Quantum Max Cut on a polyhedron of 8 triangles and 2 quadrilaterals

On 8 qubits, hᵢⱼ = (1 − SWAPᵢⱼ)/2 projects on a singlet. Bound the top eigenvalue λ of Σ hᵢⱼ over the 16 edges 1–2, 1–4, 1–6, 2–3, 2–4, 2–7, 2–8, 3–4, 3–7, 4–5, 4–6, 5–6, 5–7, 6–7, 6–8, 7–8.

Bounds are rounded outwards (lower ones down, upper ones up). Percentages come from the printed bounds, and the share of λ that the matching achieves is rounded down.

Any state's score bounds λ from below. A maximum cut, {1,4,7,8} | {2,3,5,6}, misses 1–4, 2–3, 5–6, 7–8, and scores 12/2 as a product state. Singlets on the matching 1–6, 2–8, 3–7, 4–5 leave 1/4 on the other edges, and score 4 + 12/4 = 7.

From above, a star of d edges has Σh ≤ (d+1)/2, so the positive parts of 2⟨h⟩ − 1 form a fractional matching. Its dual, yᵢ + yⱼ ≥ 1 with y = 1/2 on every vertex, gives λ ≤ (16 + 4)/2 = 10.

Squares of Hermitian operators are nonnegative, and expand by h² = h and {hᵢⱼ, hᵢₖ} = (hᵢⱼ + hᵢₖ − hⱼₖ)/2. Images are under the 8 symmetries generated by (2 6)(3 5), (1 8)(4 7) and (1 3)(2 4)(5 8)(6 7).
  (10 − 6(h₁₂ + h₁₆) − 5h₁₄)² = 100 − 51(h₁₂ + h₁₆) − 45h₁₄ − 15(h₂₄ + h₄₆) − 18h₂₆, weight 3, 4 images
  (8 − 3(h₁₂ + h₂₃ + h₂₄ + h₂₇ + h₂₈))² = 64 − 21(h₁₂ + h₂₃ + h₂₄ + h₂₇ + h₂₈) − 4.5(h₁₃ + h₁₄ + h₁₇ + h₁₈ + h₃₄ + h₃₇ + h₃₈ + h₄₇ + h₄₈ + h₇₈), weight 4, 4 images
The weighted sum is ≥ 0, with constant 4×3×100 + 4×4×64 = 2224. Dropping non-edges, each coefficient of −h should reach 255:
  8 edges like 1–2: 3×51 + 4×21 + 4×4.5 = 255
  1–4, 2–3, 5–6, 7–8: 3×45 + 2×4×4.5 + 4×21 = 255
  2–4, 2–7, 4–6, 6–7: 2×3×15 + 2×4×21 = 258
So λ ≤ 2224/255 < 8.7216.

Diagonalization certifies 8.08395 ≤ λ ≤ 8.08396. Measured from the lower end, the stars are 24% off and these squares 7.9%. At level k of a hierarchy, a semidefinite program finds the best sum of squares of degree-k polynomials in Paulis or swaps:
  Pauli level 1 (7 moments): λ ≤ 10.7501, 33% off
  swap level 1 (45 moments): λ ≤ 8.1825, 1.2% off
  Pauli level 2 (45 moments): λ ≤ 8.1133, 0.36% off
  swap level 1 plus products of two edges (118 moments, 0.1 s): λ ≤ 8.08396, <0.001% off

Uncertified ⟨h⟩ at swap level 1 (in brackets, the top eigenstate), for one edge of each symmetry class: 0.68 (0.72) on 1–2, 0.40 (0.40) on 1–4, 0.28 (0.18) on 2–4. The relaxation puts 7.524 on the 21 pairs within {1…7}, where a total spin ≥ 1/2 allows (7 − 1)(7 + 3)/8 = 7.5. That constraint with its symmetry images gives 8.1607, closing 22% of the gap.

Total spin 4 scores 0. For each lower total spin S, the top eigenvalue, and its bound from swap level 1 with ⟨hS²⟩ = S(S+1)⟨h⟩ imposed:
  S = 3, irrep [7,1], dimension 8 − 1 = 7: x/2 ≈ 3.618, where x² − 10x + 20 = 0; bound 3.619
  S = 2, irrep [6,2], dimension 28 − 8 = 20: 6.221; bound 6.245
  S = 1, irrep [5,3], dimension 56 − 28 = 28: x/2 ≈ 7.661, where x⁴ − 46x³ + 776x² − 5672x + 15080 = 0; bound 7.725
  S = 0, irrep [4,4], dimension 70 − 56 = 14: x/2 ≈ 8.084, where x⁴ − 46x³ + 760x² − 5296x + 13040 = 0; bound 8.132
Only S = 0 has a bound reaching λ.

By the printed squares alone, the matching achieves 7/8.7216 ≥ 80.2% of λ.